An exciton screened by a two-dimensional electron gas

Static Thomas–Fermi screening with length r₀ = 1 gives v = 1/r − ∫₀^∞ e^(−t) dt/√(r² + t²). In excitonic units the relative motion in the continuum plane has H = −½∇² + V, with V = −v. Enclose E, the lowest level with angular momentum m = 0.

Bounds are rounded outwards (lower ones down, upper ones up). Gaps and percentages come from the printed numbers.

Near 0, v ≈ 1/r − ln(1.123/r), and far out v ≈ 1/r³ − 9/r⁵. Since V ≥ −1/r, the Coulomb level with no nodes, n = 1/2, gives E ≥ −1²/(2·0.5²) = −2.

The positive function ψ = (r + 0.5)^(−0.41) exp(−1.18r) has
  Hψ/ψ = V − 0.6962 + 1/r − 0.8938/(r + 0.5) − 0.28905/(r + 0.5)².
Interval arithmetic shows that this exceeds −0.705 everywhere, so by Barta's theorem E does too.
Some values, each from the unrounded v:
r | r·v | V | Hψ/ψ
0.02 | 0.919 | −46.0 | 0.563
0.07 | 0.801 | −11.4 | −0.313
0.2 | 0.621 | −3.10 | −0.666
0.3 | 0.530 | −1.77 | −0.700
0.5 | 0.408 | −0.816 | −0.695
0.7 | 0.327 | −0.466 | −0.680
1 | 0.245 | −0.245 | −0.666
2 | 0.119 | −0.0594 | −0.659
3 | 0.0695 | −0.0232 | −0.665

Temple's E ≥ ⟨H⟩ − variance/(ρ − ⟨H⟩) needs a floor ρ under all but one level of m = 0. Counting nodes in a staircase below V gives ρ = −0.001. The trial φ = exp(−2r) has Hφ = (−2)exp(−2r) + (V + 1/r)φ, so ⟨H⟩ ≈ 2.0000 − 2.5673 = −0.5673, the first term being kinetic, with variance 0.388. Subtracting 0.388/0.566 gives E ≥ −1.26.

Lehmann's and Ritz's bounds from (1 + (α − 2)r)exp(−αr), with a geometric sequence of α chosen afresh in each row. The moments (uncertified) are Ritz's, and the variance is that of the mixture with the highest Temple bound. Gaps are relative to the binding at the best upper bound.
functions | first α | ratio | ⟨r⟩ | ⟨v⟩ | variance | lower | upper | gap/binding | seconds, given the α
1 | 2 | – | 0.500 | 2.57 | 0.39 | −1.26 | −0.56 | 1.1 | 0.03
2 | 2 | 1.5 | 0.632 | 1.93 | 0.025 | −0.685 | −0.646 | 0.060 | 0.02
3 | 1 | 2 | 0.685 | 1.89 | 0.016 | −0.669 | −0.649 | 0.031 | 0.02
5 | 2 | 1.3 | 0.674 | 1.88 | 0.0046 | −0.6582 | −0.6522 | 0.0092 | 0.03
8 | 1 | 1.5 | 0.680 | 1.88 | 3.3e-4 | −0.65314 | −0.65263 | 7.8e-4 | 0.04
12 | 0.9 | 1.5 | 0.680 | 1.88 | 2.6e-5 | −0.652664 | −0.652635 | 4.4e-5 | 0.06
17 | 0.6 | 1.5 | 0.680 | 1.88 | 8.0e-6 | −0.6526402 | −0.6526366 | 5.5e-6 | 0.2

So −0.6526402 ≤ E ≤ −0.6526366. Half of the variance comes from r < 0.12 with one function, and from r < 7.4 with 17. Relative to the binding energy, the earlier lower bounds fall short of the best upper one by 206% (Coulomb) and 8.0% (Barta).